Casimir inequalities for the spin-½ Heisenberg ladder with unequal diagonals

Each cell n ∈ ℤ has spins aₙ and bₙ of length ½ (ħ = 1), and

H = Σₙ [4 (aₙ·aₙ₊₁ + bₙ·bₙ₊₁) + 8 aₙ·bₙ + 6 aₙ·bₙ₊₁ + bₙ·aₙ₊₁].

Bound the ground-state energy per cell, e, in exact rationals by adding angular momenta.

Bounds and percentage ranges are rounded outwards (lower ends down, upper ends up). The gap and percentages come from the printed bounds.

Averaged over n, let x = ⟨aₙ·aₙ₊₁ + bₙ·bₙ₊₁⟩/2, y = ⟨aₙ·bₙ⟩, z = ⟨aₙ·bₙ₊₁⟩ and u = ⟨bₙ·aₙ₊₁⟩, so that e = 8x + 8y + 6z + u. A block here is two groups of spins, with one coupling inside each and one between them. The pairs in a group of total length A add up to [A(A + 1) − Σs(s + 1)]/2, and groups of lengths A ≥ B have a scalar product in [−B(A + 1), AB]. A block's lowest level, averaged over its images under the lattice's symmetries, is a linear inequality on the means, and a linear program combines these.

Single bonds give x ≥ −3/4, y ≥ −3/4, z ≥ −3/4 and u ≥ −3/4, so e ≥ −6 − 6 − 9/2 − 3/4 = −69/4 = −17.25.

Blocks of three spins:
- a₁·(b₁ + a₂) ≥ −½×(1 + 1), so x + y ≥ −1 (the last optimum had −3/2).
- (a₁ + b₁ + b₂)² ≥ 3/4 (spin ½ or more) puts its three pairs' sum at or above (3/4 − 3×3/4)/2, so x + y + z ≥ −3/4 (was −9/4).
- (a₁ + b₁ + a₂)² ≥ 3/4 (spin ½ or more) puts its three pairs' sum at or above (3/4 − 3×3/4)/2, so x + y + u ≥ −3/4 (was −9/4).
Then e = (x + y) + 6(x + y + z) + (x + y + u) ≥ −1 − 9/2 − 3/4 = −25/4 = −6.25. An optimal point is x = −1/2, y = −1/2, z = 1/4, u = 1/4. Such blocks of four, five or six gain nothing in x, y, z and u alone.

All two-group blocks of up to six among seven consecutive spins (ordered a₁, b₁, a₂, …), with 9 unknowns, stay at −25/4.

From above, take products of blocks in which two groups at full length are coupled to their least total spin. The projection theorem gives the moments, and a bond between blocks has their product. Periods of 1, 2, 3 and 4 cells were searched.
- Single spins, repeated every two cells: point a₁, b₂ up and b₁, a₂ down. Then x = −1/4, y = −1/4, z = 1/4 and u = 1/4, so e ≤ −9/4 = −2.25.
- Pairs, repeated every cell: couple a₁ with b₁ to a singlet, so that ⟨a₁·b₁⟩ = −3/4. Then x = 0, y = −3/4, z = 0 and u = 0, so e ≤ −6.
- Up to four spins: nothing lower was found.

Numerically, locally translation-invariant density matrices on 10 spins certify e ≥ −6.02404 (0.4 s for the best cluster tried), and a matrix-product state of bond dimension 32 certifies e ≤ −6.02402 (0.4 s). The gap between the rational bounds −25/4 and −6 is 0.250, about 4.2% of |e| ≈ 6.02402. By the numerical bounds, the rational lower bound's own error is 90 to 91% of that gap.

The matrix-product state has x = −0.0491, y = −0.7435, z = 0.0449 and u = 0.0469 (uncertified). Its excess over −25/4 is the sum of each inequality's slack times its multiplier:

inequality | slack | multiplier | product
x + y ≥ −1 | 0.2074 | 1 | 0.2074
x + y + z ≥ −3/4 | 0.0023 | 6 | 0.0138
x + y + u ≥ −3/4 | 0.0043 | 1 | 0.0043

These products, from the rounded means, add up to 0.2255.

With coupling J on the u bonds, e = 8x + 8y + 6z + Ju. Other blocks then matter too:
- b₂·(a₁ + a₂ + a₃) ≥ −½×(3/2 + 1), so y + z + u ≥ −5/4.
- With a₂ + b₂ of length 0 or 1, (a₂ + b₂)·(a₁ + b₁ + a₃ + b₃) + 3 a₂·b₂ is at least 0 − 9/4 = −9/4 or −3 + 3/4 = −9/4, so 4x + 3y + 2z + 2u ≥ −9/4.
- b₂·(a₁ + a₃) ≥ −½×(1 + 1), so z + u ≥ −1.

J | optimal x, y, z, u | e ≥
0 to 2 | −1/4, −3/4, 1/4, 1/4 | −13/2 + (1/4)J
2 to 6 | 1/4, −3/4, −1/4, −1/4 | −11/2 − (1/4)J
6 to 14 | 1/8, −1/4, −3/8, −5/8 | −13/4 − (5/8)J
14 to 32 | −1/4, 1/4, −1/4, −3/4 | −3/2 − (3/4)J